Stark shift of 4-methylpyridine at 10 kV/cm

Treat 4-methylpyridine (SMILES Cc1ccncc1) as a rigid rotor with principal axes a, b and c, ignoring nuclear spin and any torsion or inversion (whose tunnelling can average away a component of a real dipole). Its calculated dipole (B3LYP/def2-SVPD) is 2.77 D along the a axis and 0.03 D along the c axis. With no angular momentum about the field, a state is a function of the field's direction n = (x, y, z) in the frame (a, b, c). In GHz, with its rounded rotational constants, a coupling of 0.5034 per D·kV/cm and L = −i n×∇ on the unit sphere,

H = 5.84 L_x² + 2.51 L_y² + 1.78 L_z² − 13.9x − 0.2z.

Bound its lowest eigenvalue E, and how well 10 kV/cm orients the dipole. All claims are about this model, not about experiment.

Bounds, including derived ones and any figure marked "at least", are rounded outwards (lower ones down, upper ones up), and the field term's minimum is rounded down. Gaps and percentages come from the printed bounds.

The field term alone gives E ≥ −13.9015. To use the kinetic energy, take Barta's bound E ≥ min Hψ/ψ with ψ = exp(k·n). The linear part of this local energy is (4.29k_x − 13.9)x + (8.35k_z − 0.2)z, when k_y = 0, and the rest is −5.84(n×k)_x² − 2.51(n×k)_y² − 1.78(n×k)_z². Cancelling the linear part, with k ≈ (3.24, 0, 0.024), proves E ≥ −26.4, worse than before. The better choice k = (1.44, 0, 0.015) has

Hψ/ψ ≈ −7.7224x − 0.0748z − 0.0006x² + 0.1084xz − 3.6923y² − 5.2047z².

Add 5.21(x² + y² + z² − 1), which is zero, and complete the squares:

5.209(x + 0.01041z − 0.7412)² + 1.518y² + 0.0047(z + 0.5978)² − 8.0736.

Done in exact fractions, this gives E ≥ −8.074.

From above, k = (1.77, 0, 0) has |⟨n⟩| = coth 2|k| − 1/(2|k|) = 0.719199, with |k| = 1.77000, and energy (0.719199/1.77000)(2.145·1.77² + 4.175·0² − 13.9·1.77 − 0.2·0). Hence E ≤ −7.266.

For a convergent ladder, keep the spherical harmonics up to J, and within the rest replace the field term by its minimum, about −13.9015. That lowers H and leaves only shell J + 1 coupled; higher shells lie above 1.78(J + 2)(J + 3) − 13.9015. At J = 0 the coupled levels solve E = −13.9²/[3(−9.61 − E)] − 0.2²/[3(−5.55 − E)], the rest of shell 1 lies at −6.28, and the bound is the least of all these.

J | lower | Ritz (upper) | gap/|E| | time
0 | −15 | 0 | 205% | 5 ms
1 | −9.2 | −6.1 | 42% | 5 ms
2 | −7.38 | −7.21 | 2.3% | 5 ms
3 | −7.3055 | −7.3012 | 0.059% | 6 ms
4 | −7.304307 | −7.304250 | 0.00078% | 7 ms
5 | −7.3042954 | −7.3042949 | 6.8×10⁻⁶% | 9 ms

So the exponentials miss E by 11% from below and 0.52% from above, and the ladder passes them at J = 2 and J = 3. Second-order perturbation theory, −(13.9²/4.29 + 0.2²/8.35)/3 = −15.01, is too low by at least 7.7. Harmonic libration about the field, with quanta 7.037 and 8.354, gives half their sum less 13.9015, or −6.206, too high by at least 1.0. Taken alone, the dipole along a gives [−7.3037, −7.3036] and the dipole along c gives [−0.0015966, −0.0015965]; their sum is too low by at least 0.00090.

E is concave in the field, and its slope against the relative field is −√(13.9² + 0.2²)⟨cos⟩, for the angle between dipole and field. At 9.9 and 10.1 kV/cm it is at least −7.20429 and −7.40451, against at most −7.30429 midway. So (−7.20429 + 7.30429)/0.01 ≤ √(13.9² + 0.2²)⟨cos⟩ ≤ (−7.30429 + 7.40451)/0.01, and for 4-methylpyridine ⟨cos⟩ lies in [0.7193, 0.7210]. The last Ritz state has ⟨n⟩ = (0.72, 0, 0.007), uncertified, for a dipole along (1, 0, 0.014). The next eigenvalue of this H, 4.29 above E without a field, lies in [3.680928, 3.680936] by the last row's matrices, which is 10.9852 to 10.9853 above it.

Gaps and ratios use the printed bounds unless stated. Intermediate decimals and uncertified values are each rounded from full precision. The comparisons with E use the table's best bounds, which are tighter than the worked exponentials'.